Overlapping pair projectors on a graph of six sites and eight bonds

Each site has d states, and Pᵢⱼ projects two sites on the pair state (i,j) = Σₖ|kk⟩/√d. Enclose the lowest eigenvalue E₀ of
  (a) H = −2P₁₂ − 2P₁₃ − 2P₁₄ − 3P₂₅ − 2P₃₄ − 2P₃₅ − 2P₄₅ − 2P₅₆, with d = 5
  (b) H = −2P₁₂ − 2P₁₃ − 2P₁₄ − P₂₅ − P₃₄ − 2P₃₅ − 2P₄₅ − 4P₅₆, with d = 4
  (c) H = −2P₁₂ − P₁₃ − P₁₄ − P₂₅ − 2P₃₄ − P₃₅ − P₄₅ − 3P₅₆, with d = 3

Bounds, including intermediate ones, are rounded outwards (lower ones down, upper ones up). Percentages come from the rounded numbers as printed.

(a) Giving each term its own lowest eigenvalue, E₀ ≥ −17. Two projectors that share a site obey PP′P = P/d², so their ranges overlap by 1/d. Divide each bond's coupling into weights w for its two ends. Around one site, Σ wP is then at most the top eigenvalue of the Gram matrix with diagonal w and other entries √(ww′)/d. That matrix is diagonal plus rank one, so a number λ, no less than any w, is at least that eigenvalue if Σ w/(dλ − (d − 1)w) ≤ 1. Split −H into the left sides of
  (3/2)P₁₂ + P₁₃ + P₁₄ ≤ 1.73, as 1.5/2.65 + 1/4.65 + 1/4.65 ≤ 0.9962
  (1/2)P₁₂ + (1/2)P₂₅ ≤ 0.6, as 0.5/1 + 0.5/1 = 1
  P₁₃ + P₃₄ + (1/2)P₃₅ ≤ 1.26, as 1/2.3 + 1/2.3 + 0.5/4.3 ≤ 0.9859
  P₁₄ + P₃₄ + (1/2)P₄₅ ≤ 1.26, as 1/2.3 + 1/2.3 + 0.5/4.3 ≤ 0.9859
  (5/2)P₂₅ + (3/2)P₃₅ + (3/2)P₄₅ + 2P₅₆ ≤ 3.16, as 2.5/5.8 + 1.5/9.8 + 1.5/9.8 + 2/7.8 ≤ 0.9936
So E₀ ≥ −8.01.

For an upper bound, take 4a + 2b + c with a = (1,2)(3,4)(5,6), b = (1,6)(2,5)(3,4), c = (1,2)(3,5)(4,6). Two such products, drawn together, form loops, and overlap by d^(loops − pairs). Pᵢⱼ multiplies that by 1 if i and j are an odd number of steps apart on a loop, by 1/d if an even number, and by 1/d² if on different loops. So
  ⟨a|H|a⟩ = −(6 + 11/25) = −161/25
  ⟨a|b⟩ = 1/5, ⟨a|H|b⟩ = −(1/5)(9 + 8/25) = −233/125
  ⟨a|c⟩ = 1/5, ⟨a|H|c⟩ = −(1/5)(8 + 2/5 + 7/25) = −217/125
  ⟨b|H|b⟩ = −(5 + 12/25) = −137/25
  ⟨b|c⟩ = 1/25, ⟨b|H|c⟩ = −(1/25)(13 + 4/5) = −69/125
  ⟨c|H|c⟩ = −(4 + 13/25) = −113/25
and ⟨H⟩ = [16·(−161/25) + 16·(−233/125) + 8·(−217/125) + 4·(−137/25) + 4·(−69/125) − 113/25]/[16 + 16·(1/5) + 8·(1/5) + 4 + 4·(1/25) + 1] = −4385/649 ≤ −6.7565.

Hence −8.01 ≤ E₀ ≤ −6.7565, a gap of 21% of the trial energy's depth below the spectrum's mean (at −17/25).

(b) Term by term, E₀ ≥ −16. Split −H into the left sides of
  2P₁₂ + (3/2)P₁₃ + (3/2)P₁₄ ≤ 2.56, as 2/4.24 + 1.5/5.74 + 1.5/5.74 ≤ 0.9944
  (1/2)P₁₃ + (1/2)P₃₄ ≤ 0.625, as 0.5/1 + 0.5/1 = 1
  (1/2)P₁₄ + (1/2)P₃₄ ≤ 0.625, as 0.5/1 + 0.5/1 = 1
  P₂₅ + 2P₃₅ + 2P₄₅ + 4P₅₆ ≤ 4.63, as 1/15.52 + 2/12.52 + 2/12.52 + 4/6.52 ≤ 0.9975
So E₀ ≥ −8.44.

For an upper bound, take 2a + b + c with a = (1,2)(3,4)(5,6), b = (1,3)(2,4)(5,6), c = (1,4)(2,3)(5,6). So
  ⟨a|H|a⟩ = −(7 + 9/16) = −121/16
  ⟨a|b⟩ = 1/4, ⟨a|H|b⟩ = −(1/4)(9 + 2/4 + 5/16) = −157/64
  ⟨a|c⟩ = 1/4, ⟨a|H|c⟩ = −(1/4)(9 + 2/4 + 5/16) = −157/64
  ⟨b|H|b⟩ = −(6 + 10/16) = −53/8
  ⟨b|c⟩ = 1/4, ⟨b|H|c⟩ = −(1/4)(8 + 3/4 + 5/16) = −145/64
  ⟨c|H|c⟩ = −(6 + 10/16) = −53/8
and ⟨H⟩ = [4·(−121/16) + 4·(−157/64) + 4·(−157/64) − 53/8 + 2·(−145/64) − 53/8]/[4 + 4·(1/4) + 4·(1/4) + 1 + 2·(1/4) + 1] = −2165/272 ≤ −7.9595.

Hence −8.44 ≤ E₀ ≤ −7.9595, a gap of 6.9% of the trial energy's depth below the spectrum's mean (at −1). Numerically (uncertified) E₀ ≈ −8.1881, so the lower bound has 52% of the slack.

(c) Term by term, E₀ ≥ −12. Split −H into the left sides of
  2P₁₂ + (1/2)P₁₃ + (1/2)P₁₄ ≤ 2.15, as 2/2.45 + 0.5/5.45 + 0.5/5.45 ≤ 0.9999
  (1/2)P₁₃ + P₃₄ ≤ 1.1, as 0.5/2.3 + 1/1.3 ≤ 0.9867
  (1/2)P₁₄ + P₃₄ + (1/2)P₄₅ ≤ 1.21, as 0.5/2.63 + 1/1.63 + 0.5/2.63 ≤ 0.9938
  P₂₅ + P₃₅ + (1/2)P₄₅ + 3P₅₆ ≤ 3.43, as 1/8.29 + 1/8.29 + 0.5/9.29 + 3/4.29 ≤ 0.9944
So E₀ ≥ −7.89.

For an upper bound, take 4a + b with a = (1,2)(3,4)(5,6), b = (1,3)(2,4)(5,6). So
  ⟨a|H|a⟩ = −(7 + 5/9) = −68/9
  ⟨a|b⟩ = 1/3, ⟨a|H|b⟩ = −(1/3)(8 + 1/3 + 3/9) = −26/9
  ⟨b|H|b⟩ = −(4 + 8/9) = −44/9
and ⟨H⟩ = [16·(−68/9) + 8·(−26/9) − 44/9]/[16 + 8·(1/3) + 1] = −1340/177 ≤ −7.5706.

Hence −7.89 ≤ E₀ ≤ −7.5706, a gap of 5.1% of the trial energy's depth below the spectrum's mean (at −4/3). Numerically E₀ ≈ −7.7294, so the lower bound has 50% of the slack.